Weighted cluster bounds for the depleted Kondo model on the tetragonal lattice at n = 7/8

Spin-½ electrons move on an infinite three-dimensional lattice with sites A and B in each cell. Each site i of kind A also has a localized spin ½, labelled i′. Each cell's bonds, with the far end's cell offset in brackets, are of two types:
  α (in the layers): A–B, B–A(1,0,0), B–A(0,1,1), A–B(1,−1,−1), with t = 1
  β (between layers): B–A(0,1,0), B–A(0,0,1), with t = 0.8
Each site has six bonds.

  H = −Σ_bonds t T_ij + Σ_sites J_K S_i·S_i′,

with T_ij = Σ_σ (c†_iσ c_jσ + h.c.), n_i = n_i↑ + n_i↓ and S_i the spin at i. Here J_K = 3 on A; J_K = 0 on B. There are n = 7/8 electrons per site, or 7/4 per cell, and e is the ground-state energy per site. How well do clusters of 2 to 6 sites, and stars, bound e from below?

Bounds are rounded outwards (lower ones down, upper ones up), and levels are rounded down unless marked “about”. Unless stated otherwise, gaps and percentages come from the printed numbers.

Single bonds. Sharing each site's terms equally among its bonds writes H − μ Σ n_i, with μ = −3.6, as a sum of two-site operators h.
  α, 4 per cell (1 = A, 2 = B): h = −T_12 + 0.5 S_1·S_1′ + 0.6(n_1 + n_2). With N = 0 to 4 electrons the lowest levels are 0, 0.4125 − 0.0625√265 ≥ −0.6050, −0.8134, 1.6125 − 0.0625√265 ≥ 0.5950 and 2.4.
  β, 2 per cell (1 = B, 2 = A): h = −0.8 T_12 + 0.5 S_2·S_2′ + 0.6(n_1 + n_2). The levels are 0, −0.4092, −0.4173, 0.7908 and 2.4.
A cell has ⟨Σ n_i⟩ = 1.75, so e ≥ [4 × (−0.8134) + 2 × (−0.4173) − 3.6 × 1.75]/2 = −5.1941.

Stars. Give each site its own terms, with μ = −0.5, and half of each of its bonds. Its neighbours then enter through a single orbital 2, with hopping ½√(Σt²).
  A: Σt² = 4 × 1² + 2 × 0.8², so h = −√1.32 T_12 + 3 S_1·S_1′ + 0.5 n_1, with lowest levels 0, −2.3192, −2.4732, −2.1669 and 1 for N = 0 to 4.
  B: Σt² = 4 × 1² + 2 × 0.8², so h = −√1.32 T_12 + 0.5 n_1, with lowest levels 0, 0.25 − 0.05√553 ≥ −0.9258, 0.5 − 0.1√553 ≥ −1.8516, 0.75 − 0.05√553 ≥ −0.4258 and 1 for N = 0 to 4.
So e ≥ [−2.4732 − 1.8516 − 0.5 × 1.75]/2 = −2.5999.

Upper bounds come from trial states. Uncorrelated sites, filled at random so as to minimize just the on-site terms, have energy −1.125. A Fermi sea among frozen local spins (a net spin of 0.19 per site) gives e ≤ −1.9227. Separate rods holding 1/2 of the bonds, in matrix-product states of bond dimension 50, give e ≤ −1.7152. A gap is the distance from a lower bound to −1.9227, relative to the energy −1.125 + 1.9227 = 0.7977 gained over the uncorrelated sites.

Anderson's clusters. Averaging a ground state over the lattice's symmetries keeps its energy and gives equivalent terms equal means. So if a cluster operator h has the same total coefficient, for each type of term, as one cell of H − μ Σ n_i, then 2e − 1.75μ = ⟨h⟩, which is at least the lowest level λ of h over all sectors of particle number and Sᶻ. Each bound has its own best μ, and a cluster's means refer to a mixture of the lowest states of h with the right density. The table gives the lower bound on e when each total is shared equally, and when the shares are optimized. Sites are named by position, so B100 is site B of cell (1,0,0).
row | sites | shape | bonds | largest sector | equal weights | optimized | gap | seconds
(a) | A000 B000 A001 | path | 1α 1β | 28 | −4.6177 | −4.4020 | 311% | <0.1
(b) | B000 A001 B001 A011 | 4-ring | 2α 2β | 104 | −3.8803 | −3.8803 | 245% | <0.1
(c) | A000 B000 A001 A100 | star | 2α 1β | 173 | −3.7518 | −3.7422 | 228% | 0.1
(d) | A011 B011 A012 B100 A111 | 4-ring, one dangling site | 4α 1β | 650 | −3.5405 | −3.3972 | 185% | 0.5
(e) | A000 B000 A001 A011 A100 | star | 3α 1β | 1126 | −3.4377 | −3.4321 | 189% | 0.5
(f) | A011 B011 A012 B100 B101 A111 | two 4-rings | 5α 2β | 2136 | −3.1605 | −3.0677 | 144% | 4
(g) | A011 A100 B100 A101 A111 A200 | star | 4α 1β | 7592 | −3.2726 | −3.2386 | 165% | 10
At equal size, optimized (c) beats (b) despite having fewer bonds. No row reaches the star bound.

Number the sites as listed, from 1. Row (a) has bonds α 12, β 23. Its optimized weights, at μ = −1.89, round to
  h = −4 T_12 − 1.6 T_23 + 2.55 S_1·S_1′ + 0.45 S_3·S_3′ + 1.73 n_1 + 0.16 n_3 + 1.89 n_2.
With 0, 1, 2, … electrons the lowest levels are about 0.00, −3.55, −5.497, −5.496, −4.62, 0.55, 7.56. The proved minimum gives e ≥ [−5.4973 − 1.89 × 1.75]/2 = −4.4024. A separate certificate, not shown, has less rounded coefficients, and its own minimum over all particle numbers gives −4.4020.

Row (c) has bonds α 12 24, β 23. Its optimized weights, at μ = −1.02, round to
  h = −4(T_12 + T_24)/2 − 1.6 T_23 + 2.27(S_1·S_1′ + S_4·S_4′)/2 + 0.73 S_3·S_3′ + 0.8(n_1 + n_4)/2 + 0.22 n_3 + 1.02 n_2.
The levels are about 0.00, −2.88, −5.26, −5.698, −5.700, −5.03, −3.90, −0.13, 4.08. The proved minimum gives e ≥ [−5.7005 − 1.02 × 1.75]/2 ≥ −3.7428. A separate certificate with less rounded coefficients gives −3.7422.

Row (d) has bonds α 12 14 25 45, β 23. In its certificate, at μ = −1, h is the sum over rows of the coefficient times the average of the operators.
operators | equal share | mean at equal shares (uncertified) | optimized coefficient, rounded
T_ij on α bonds, total −4:
  T_12, T_25 | 1/2 | 0.61 | −2.69
  T_14, T_45 | 1/2 | 1.12 | −1.31
S_i·S_i′ on A, total 3:
  S_1·S_1′, S_5·S_5′ | 2/3 | −0.35 | 1.57
  S_3·S_3′ | 1/3 | −0.11 | 1.43
n_i on A, total 1:
  n_1, n_5 | 2/3 | 0.84 | 0.68
  n_3 | 1/3 | 1.03 | 0.32
n_i on B, total 1:
  n_2 | 1/2 | 0.95 | 0.96
  n_4 | 1/2 | 0.75 | 0.04
The terms that leave no choice add −1.6 T_23.
The levels are about 0.00, −2.34, −4.17, −4.999, −5.046, −5.042, −4.65, −3.89, −2.54, 0.51, 4.00. The proved minimum gives e ≥ [−5.0459 − 1 × 1.75]/2 ≥ −3.3980. A separate certificate with less rounded coefficients gives −3.3972. Equal weights let ⟨T_14⟩ exceed ⟨T_12⟩ by 0.51, and the optimum brings both to about 0.92.

Reweighting (d) gains 0.1433, or 8.9% of its gap at equal weights. By the unrounded bounds of separate runs, reweighting only T_ij gives 59% of that gain, only S_i·S_i′ gives 33% and only n_i gives 27%. Reweighting all but T_ij gives 46%, all but S_i·S_i′ gives 90% and all but n_i gives 78%.

The gap 1.4745 of (d) splits among the terms of H by the difference of their uncertified means:
term | coefficient per site | mean in the bound | in the best trial state | part of the gap
T_ij on α bonds | −2 | 0.92140 | 0.67996 | 0.4829
T_ij on β bonds | −0.8 | 1.29349 | 0.53573 | 0.6062
S_i·S_i′ on A | 1.5 | −0.34639 | −0.08948 | 0.3854

Result: −2.5999 ≤ e ≤ −1.9227, a gap of 85%. The lower bound comes from the stars, as worked above.